The vorticity at which a superconducting disc nucleates in a non-uniform field

The linearized Ginzburg–Landau operator H = (−i∇ − A)² acts on the continuum disc r < 1, with ∂ψ/∂r = 0 at r = 1. The field is B = −2 + 12r², so A_φ = −r + 3r³. Which angular factor e^(imφ) has the lowest level E, and what is E?

Bounds, including those on the potential, are rounded outwards (lower ones down, upper ones up). Gaps come from the printed numbers.

The enclosed flux is Φ = −r² + 3r⁴ quanta, and sector m has the potential (m − Φ)²/r². Since −1/12 ≤ Φ ≤ 2, any m < −1 or m > 2 has a higher potential everywhere than the nearer of those two, and can't be lowest. Put x = r² and write the radial function as r^|m| f(x). For f > 0 obeying the boundary conditions, a sector's lowest level lies within the range of Hf/f (Barta). When its numerator and denominator are expanded in x^j(1 − x)^(n − j), with n the larger degree, Hf/f is a weighted mean of the ratios of their coefficients. Numerical solutions suggest separating the sectors at 1.9.

The potential alone exceeds 2.9 for m = −1.

m = 0: Hf = −4x f″ − 4f′ + (x − 6x² + 9x³)f, with f′(1) = 0.
  f = 3 + x − 2x² + x³, f′ = 1 − 4x + 3x²,
  Hf/f = (−4 + 35x − 53x² + 19x³ + 22x⁴ − 24x⁵ + 9x⁶)/(3 + x − 2x² + x³).
The ratios are −4/3 ≈ −1.33, 11/19 ≈ 0.58, 62/48 ≈ 1.29, 77/63 ≈ 1.22, 51/46 ≈ 1.11, 16/18 ≈ 0.89, 4/3 ≈ 1.33, all below 1.9.

m = 1: Hf = −4x f″ − 8f′ + (2 − 5x − 6x² + 9x³)f, with f′(1) = −½f(1).
  f = 6 − x − 2x² + x³, f′ = −1 − 4x + 3x²,
  Hf/f = (20 + 16x − 83x² + 72x³ − 2x⁴ − 24x⁵ + 9x⁶)/(6 − x − 2x² + x³).
The ratios are 20/6 ≈ 3.33, 136/35 ≈ 3.89, 297/83 ≈ 3.58, 300/103 ≈ 2.91, 176/71 ≈ 2.48, 56/26 ≈ 2.15, 8/4 ≈ 2.00, all above 1.9.

m = 2: Hf = −4x f″ − 12f′ + (4 − 11x − 6x² + 9x³)f, with f′(1) = −f(1).
  f = 2 − x, f′ = −1,
  Hf/f = (20 − 26x − x² + 24x³ − 9x⁴)/(2 − x).
The ratios are 20/2 ≈ 10.00, 54/7 ≈ 7.71, 41/9 ≈ 4.56, 24/5 ≈ 4.80, 8/1 ≈ 8.00, all above 1.9.

So the ground state has m = 0. Polynomials fitted to flatten Hf/f about the numerical energies, checked exactly, for it and for m = 1, which lies about 2.02 higher:
degree | E ≥ | E ≤ | m = 1 level ≥ | ≤ | E's gap/splitting | seconds
3 | 0.44 | 0.96 | 2.49 | 2.97 | 0.26 | 0.02
4 | 0.704 | 0.718 | 2.688 | 2.768 | 0.0069 | 0.02
6 | 0.7102 | 0.7125 | 2.7273 | 2.7297 | 0.0011 | 0.02
8 | 0.7113428 | 0.7113463 | 2.728443 | 2.728472 | 1.7e-6 | 0.03

The candidate sectors' lowest levels are about 5.880 (m = −1), 0.711 (m = 0), 2.728 (m = 1) and 6.417 (m = 2).

The lowest sector as B is scaled:
factor | m | lower | upper
0.3 | 0 | 0.0671 | 0.0672
0.55 | 0 | 0.2232 | 0.2233
0.85 | 0 | 0.5215 | 0.5216
1 | 0 | 0.7113 | 0.7114
1.1 | 0 | 0.8511 | 0.8512